A bulk donor with Weyl spin–orbit coupling

In effective atomic units, H = ½p² + 2σ·p − 1/r, with Pauli matrices σ. Enclose E, the lowest level with total angular momentum J = 3/2, in the 3D continuum.

Bounds are rounded outwards (lower ones down, upper ones up), and each ε up to which W ≥ 0 is proved is rounded down. Gaps and percentages come from the printed numbers.

Without the attraction, H₀ has the lowest band ½p² − √((2p_x)² + (2p_y)² + (2p_z)²). Its minimum is at |p| = 2, where the energy is E₀ = −2²/2 = −2.

Absorbing the coupling into a matrix gauge field costs at most (4 + 4 + 4)/2, so the diamagnetic inequality gives E ≥ −0.5 − 6 = −6.5. Giving 0.1p² to the attraction puts its lowest level in this sector, n = 2, at −0.125/0.2. Then the band of H₀ − 0.1p² starts at −2²/1.6 = −2.5. Together, E ≥ −3.1250. From above, the trial function r e^(−λr) with nℓ = 2p has ⟨H⟩ = 0.5λ² − 0.5λ, and λ = 0.5 gives E ≤ −0.125.

To prove E ≥ ε, show that H − ε has no negative eigenvalue. For a share t of the kinetic energy, write H − ε = [t(p² + λ²)/2 − 1/r] + W. The bracket is diagonal in the Sturmians, which are Coulomb functions with the common exponent λ and ⟨1/r⟩ = 1, here times i^ℓ. Its entries are tλn − 1, with n = radial nodes + ℓ + 1, so only the first few are negative. If W ≥ 0, then W ≥ WP(PWP)⁻¹PW for any projector P (Aronszajn), and with P on a few Sturmians that leaves a finite matrix. For one function φ, with w = ⟨s, Wφ⟩ on each Sturmian s, the determinant changes sign, so that one negative eigenvalue is lifted, if ⟨φ, Wφ⟩ + Σw²/(tλn − 1) < 0. Sturmians left out of a table have w = 0.

Take t = 0.165, λ = 2.5 and ε = −2.92. Then the band of H₀ − 0.0825p² starts at −2²/1.67 = −400/167. That is at least ε + tλ²/2 = −2.404375, so W ≥ 0. For the single Sturmian φ with nℓ = 2p,
  Wφ = [4.175/r − 0.205 + 2σ·p]φ.
The table has each operator's element between s and φ at λ = 1. By scaling, w is their sum with the weights −0.205/2.5 = −0.082 and 2, plus 4.175 for s = φ.
s (nℓ) | overlap | σ·p | w | tλn − 1 | w²/(tλn − 1)
2p | 2 | 0 | 4.011 | −0.175 | −91.93
3p | −1 | 0 | 0.08200 | 0.2375 | 0.028
3d | 0 | −√5 | −4.472 | 0.2375 | 84.21
The last column and ⟨φ, Wφ⟩ = 4.011 add up to −3.7 < 0. That lifts the bracket's only negative entry, so E ≥ −2.92.

A mixture φ = Σ c·s does better, at t = 0.19, λ = 1.8 and ε = −2.797. Then the band of H₀ − 0.095p² starts at −2²/1.62 = −200/81. That covers ε + tλ²/2 = −2.4892. With ⟨X⟩ for ⟨s, Xφ⟩ at λ = 1.8,
  w = ⟨s, Wφ⟩ = 1.458·n·c + 1.177⟨1⟩ + 2⟨σ·p⟩.
s (nℓ) | c | ⟨1⟩ | ⟨σ·p⟩ | w | tλn − 1 | w²/(tλn − 1)
2p | 15 | 14.444 | −24.597 | 11.547 | −0.316 | −421.94
3p | 4 | −0.788256 | −8.21584 | 0.13654 | 0.026 | 0.717
3d | 11 | 16.2921 | −34.2481 | −1.2064 | 0.026 | 55.977
4p | −1 | −5.7359 | 7.7782 | 2.9732 | 0.368 | 24.022
4d | 3 | −0.8178853 | −10.95445 | −5.3756 | 0.368 | 78.525
5p | 0 | 1.1785 | 3.6742 | 8.7355 | 0.71 | 107.48
5d | 0 | −3.11805 | 3.24037 | 2.8108 | 0.71 | 11.128
Here Σ cw = 141.4 and the last column sums to −144.1. Their total is negative, so E ≥ −2.797.

Now P takes all Sturmians with n ≤ N. The upper bound is Rayleigh–Ritz's in the same shells, with its own λ, and both are checked in interval arithmetic.
N | functions | λ | t | lower | upper | gap/binding | seconds, given λ
2 | 1 | 2.4 | 0.171 | −2.94 | −0.1 | 3.9 | 0.01
3 | 3 | 2.4 | 0.156 | −2.84 | −2.51 | 0.46 | 0.008
4 | 5 | 2.3 | 0.153 | −2.773 | −2.624 | 0.21 | 0.009
6 | 9 | 2.3 | 0.146 | −2.7312 | −2.707 | 0.034 | 0.01
8 | 13 | 2.3 | 0.145 | −2.7233 | −2.7196 | 0.0051 | 0.01
11 | 19 | 2.3 | 0.144 | −2.721898 | −2.72171 | 2.6e-4 | 0.009
15 | 27 | 2.3 | 0.144 | −2.7218207 | −2.7218174 | 4.6e-6 | 0.01
21 | 39 | 2.3 | 0.14 | −2.7218193210 | −2.7218193143 | 9.3e-9 | 0.009
λ and t are only roughly tuned in each row, so a row can do worse than an earlier bound. The binding energy obeys 0.7218193143 ≤ E₀ − E ≤ 0.7218193210, and relative gaps use its lower end. The earlier lower bounds fall short of the best upper one by 523% (diamagnetic inequality), 56% (shared kinetic energy), 27% (one-function projection) and 10% (mixture).

Perturbation theory from −1/8 adds −10 (ℓ = 2) at second order. Its total, −10.13, is below the best lower bound by 1030% of the binding energy.

At N = 11 and λ = 2.3, a small t leaves more Sturmians with tλn < 1, and a large t makes W ≥ 0 fail sooner:
t | 1/(tλ) | W ≥ 0 is proved up to ε = | lower
0.01 | 43.5 | −2.0467 | none found
0.04 | 10.9 | −2.1892 | −2.739
0.08 | 5.43 | −2.3856 | −2.72241
0.144 | 3.02 | −2.7174 | −2.721898
0.28 | 1.55 | −3.5184 | −3.519

The best Ritz function's moments (uncertified), with the first trial's in brackets, are ⟨1/r⟩ ≈ 0.896 (0.250), ⟨r⟩ ≈ 1.31 (5.00) and ⟨σ·p⟩ ≈ −2.27 (0). The weights of ℓ = 1 and 2 are 0.5171 and 0.4829.

Other levels, bounded the same way:
sector | level | lower | upper | level − E ≥ | ≤
J = 1/2 | 1 | −3.38813 | −3.38811 | −0.66632 | −0.66629
J = 5/2 | 1 | −2.50001 | −2.49999 | 0.22180 | 0.22183

Varying a factor on the coupling:
factor | E₀ | binding at least | at most
0.3 | −0.18 | 0.30447 | 0.30448
0.7 | −0.98 | 0.55192 | 0.55195
1 | −2 | 0.72181 | 0.72182
1.4 | −3.92 | 0.93258 | 0.93260